Bottom of the lowest band, from local energies, in a tetragonal lattice with space group P4̄

A particle in the infinite continuum has H = −∇² + V, where

V = 0.4 C₁ − 0.2 C₂ + 0.2 C₃ − 0.5 C₄
C₁ = cos z
C₂ = cos x + cos y
C₃ = cos x sin z − cos y sin z
C₄ = sin x sin y sin z

The coordinates are the phases bᵢ·r of the cell's reciprocal basis, so ∇² = ∂x² + ∂y² + 0.75∂z², with energies in units of ħ²b₁²/2m. Reciprocal vectors G = (h, j, l) have integer entries, and |G|² = h² + j² + 0.75l². Bound the least energy E₀, which is measured from V's mean.

Bounds are rounded outwards (lower ones down, upper ones up). Percentages come from the printed numbers.

Term by term V ≥ −(0.4×1 + 0.2×2 + 0.2×2 + 0.5×1) = −1.7, and subdividing the cell proves V ≥ v = −0.801. To improve on E₀ ≥ −0.801, write H = (∇ + ∇S)†·(∇ + ∇S) + ε, with S real and periodic. Here ε = V + ∇²S − |∇S|² is the local energy of exp(−S). The first term is nonnegative and annihilates exp(−S), so min ε ≤ E₀ ≤ max ε (Barta).

Build S from C₁, C₂, C₃ and C₄. Each symmetrized wave C below has −∇²C = tC, so its coefficient in ∇Cᵢ·∇Cⱼ is that in CᵢCⱼ times (tᵢ + tⱼ − t)/2.

wave | t | size at most
C₁ | 0.75 | 1
C₂ | 1 | 2
C₃ | 1.75 | 2
C₄ | 2.75 | 1
C₅ = cos x cos z + cos y cos z | 1.75 | 2
C₆ = cos x cos y | 2 | 1
C₇ = cos 2z | 3 | 1
C₈ = cos 2x + cos 2y | 4 | 2
C₉ = cos x sin 2z − cos y sin 2z | 4 | 2
C₁₀ = cos 2x sin z − cos 2y sin z | 4.75 | 2
C₁₁ = cos(2x + y) + cos(x − 2y) | 5 | 2
C₁₂ = cos(2x − y) + cos(x + 2y) | 5 | 2
C₁₃ = cos x cos y cos 2z | 5 | 1
C₁₄ = sin x sin y sin 2z | 5 | 1
C₁₅ = cos(2x + y) sin z − cos(x − 2y) sin z | 5.75 | 2
C₁₆ = cos(2x − y) sin z − cos(x + 2y) sin z | 5.75 | 2
C₁₇ = cos 2x cos 2z + cos 2y cos 2z | 7 | 2
C₁₈ = cos 2x cos 2y | 8 | 1
C₁₉ = cos(2x + y) cos 2z + cos(x − 2y) cos 2z | 8 | 2
C₂₀ = cos(2x − y) cos 2z + cos(x + 2y) cos 2z | 8 | 2
C₂₁ = cos 2x cos 2y cos 2z | 11 | 1

C₁² = 1/2 + (1/2) C₇, so |∇C₁|² = 3/8 − (3/8) C₇
C₁C₂ = C₅, so ∇C₁·∇C₂ = 0
C₁C₃ = (1/2) C₉, so ∇C₁·∇C₃ = −(3/8) C₉
C₁C₄ = (1/2) C₁₄, so ∇C₁·∇C₄ = −(3/8) C₁₄
C₂² = 1 + 2 C₆ + (1/2) C₈, so |∇C₂|² = 1 − (1/2) C₈
C₂C₃ = (1/2) C₁₀, so ∇C₂·∇C₃ = −(1/2) C₁₀
C₂C₄ = −(1/4) C₁₅ + (1/4) C₁₆, so ∇C₂·∇C₄ = (1/4) C₁₅ − (1/4) C₁₆
C₃² = 1/2 − C₆ − (1/2) C₇ + (1/4) C₈ + C₁₃ − (1/4) C₁₇, so |∇C₃|² = 7/8 − (3/4) C₆ − (1/8) C₇ − (1/16) C₈ − (3/4) C₁₃ + (7/16) C₁₇
C₃C₄ = −(1/8) C₁₁ + (1/8) C₁₂ + (1/8) C₁₉ − (1/8) C₂₀, so ∇C₃·∇C₄ = (1/32) C₁₁ − (1/32) C₁₂ − (7/32) C₁₉ + (7/32) C₂₀
C₄² = 1/8 − (1/8) C₇ − (1/8) C₈ + (1/8) C₁₇ + (1/8) C₁₈ − (1/8) C₂₁, so |∇C₄|² = 11/32 − (5/32) C₇ − (3/32) C₈ − (3/32) C₁₇ − (5/32) C₁₈ + (11/32) C₂₁

For S = s₁C₁ + s₂C₂ + s₃C₃ + s₄C₄, ε has mean −0.375 s₁² − s₂² − 0.875 s₃² − 0.34375 s₄², and its terms include C₁ times 0.4 − 0.75 s₁, C₂ times −0.2 − s₂, C₃ times 0.2 − 1.75 s₃ and C₄ times −0.5 − 2.75 s₄.

The coefficients 8/15, −0.2, 4/35 and −2/11 would make ∇²S cancel V. Tuned for a term-by-term estimate, S = 0.24 C₁ − 0.2 C₂ + 0.11 C₃ − 0.18 C₄ gives
ε = −0.083325 + 0.22 C₁ + 0.0075 C₃ − 0.005 C₄ + 0.009075 C₆ + 0.028175 C₇ + 0.02379375 C₈ + 0.0198 C₉ − 0.022 C₁₀ + 0.0012375 C₁₁ − 0.0012375 C₁₂ + 0.009075 C₁₃ − 0.0324 C₁₄ − 0.018 C₁₅ + 0.018 C₁₆ − 0.00225625 C₁₇ + 0.0050625 C₁₈ − 0.0086625 C₁₉ + 0.0086625 C₂₀ − 0.0111375 C₂₁.
The waves add up to at most 0.5823 in size, so E₀ ≥ −0.666.

Tuned for the true minimum, S = 0.34 C₁ − 0.16 C₂ + 0.087 C₃ − 0.15 C₄ gives
ε = −0.08330725 + 0.145 C₁ − 0.04 C₂ + 0.04775 C₃ − 0.0875 C₄ + 0.00567675 C₆ + 0.04781175 C₇ + 0.0153824375 C₈ + 0.022185 C₉ − 0.01392 C₁₀ + 0.000815625 C₁₁ − 0.000815625 C₁₂ + 0.00567675 C₁₃ − 0.03825 C₁₄ − 0.012 C₁₅ + 0.012 C₁₆ − 0.0012020625 C₁₇ + 0.003515625 C₁₈ − 0.005709375 C₁₉ + 0.005709375 C₂₀ − 0.007734375 C₂₁.
At (π/2, π/2, π/2), ε ≈ −0.241, and subdivision proves −0.255 ≤ ε ≤ 0.23 everywhere.

Since min ε is concave in S, it can be maximized numerically, and then proved by subdivision. The listed waves join S in order of their terms' sizes in the last ε above. The shortfall is measured from the upper end of −0.15420 ≤ E₀ ≤ −0.15419, which Ritz's method and a Schur complement give in 505 fully symmetric functions (the ground state is positive, so it has that symmetry).

waves in S | rounded coefficients of C₁, C₂, C₃, C₄ | E₀ ≥ | relative shortfall | time
C₁, C₂, C₃ and C₄ | 0.35, −0.16, 0.087, −0.15 | −0.2539 | 65% | 0.2 s
+ C₇, C₉ | 0.41, −0.16, 0.093, −0.16 | −0.2345 | 52% | 0.2 s
+ C₈, C₁₀, C₁₄ | 0.45, −0.18, 0.11, −0.17 | −0.1979 | 28% | 0.6 s
+ C₁₅, C₁₆, C₁₉, C₂₀, C₂₁ | 0.45, −0.19, 0.10, −0.17 | −0.1767 | 15% | 2.7 s
+ C₅, C₆, C₁₁, C₁₂, C₁₃, C₁₇, C₁₈ | 0.45, −0.19, 0.11, −0.18 | −0.1723 | 12% | 3.9 s
+ 21 more from the previous row's ε | 0.48, −0.19, 0.11, −0.18 | −0.1604 | 4.0% | 1.2 s

Add one wave to C₁, C₂, C₃ and C₄ and optimize again, for six of the 17 others. C₇ with a rounded coefficient of 0.013 gives E₀ ≥ −0.2408 (removing 13% of the shortfall), C₈ with 0.0063 gives −0.2434 (11%), C₁₀ with −0.0020 gives −0.2513 (2.6%), C₁₄ with −0.0072 gives −0.2472 (6.7%) and C₁₅ with −0.0038 gives −0.2384 (16%). C₉ removes little or nothing.

Second-order perturbation theory gives −0.4²×(1/2)/0.75 − 0.2²×1/1 − 0.2²×(1/2)/1.75 − 0.5²×(1/8)/2.75 ≈ −0.1695, which is provably too low, by about 9.9% of |E₀|.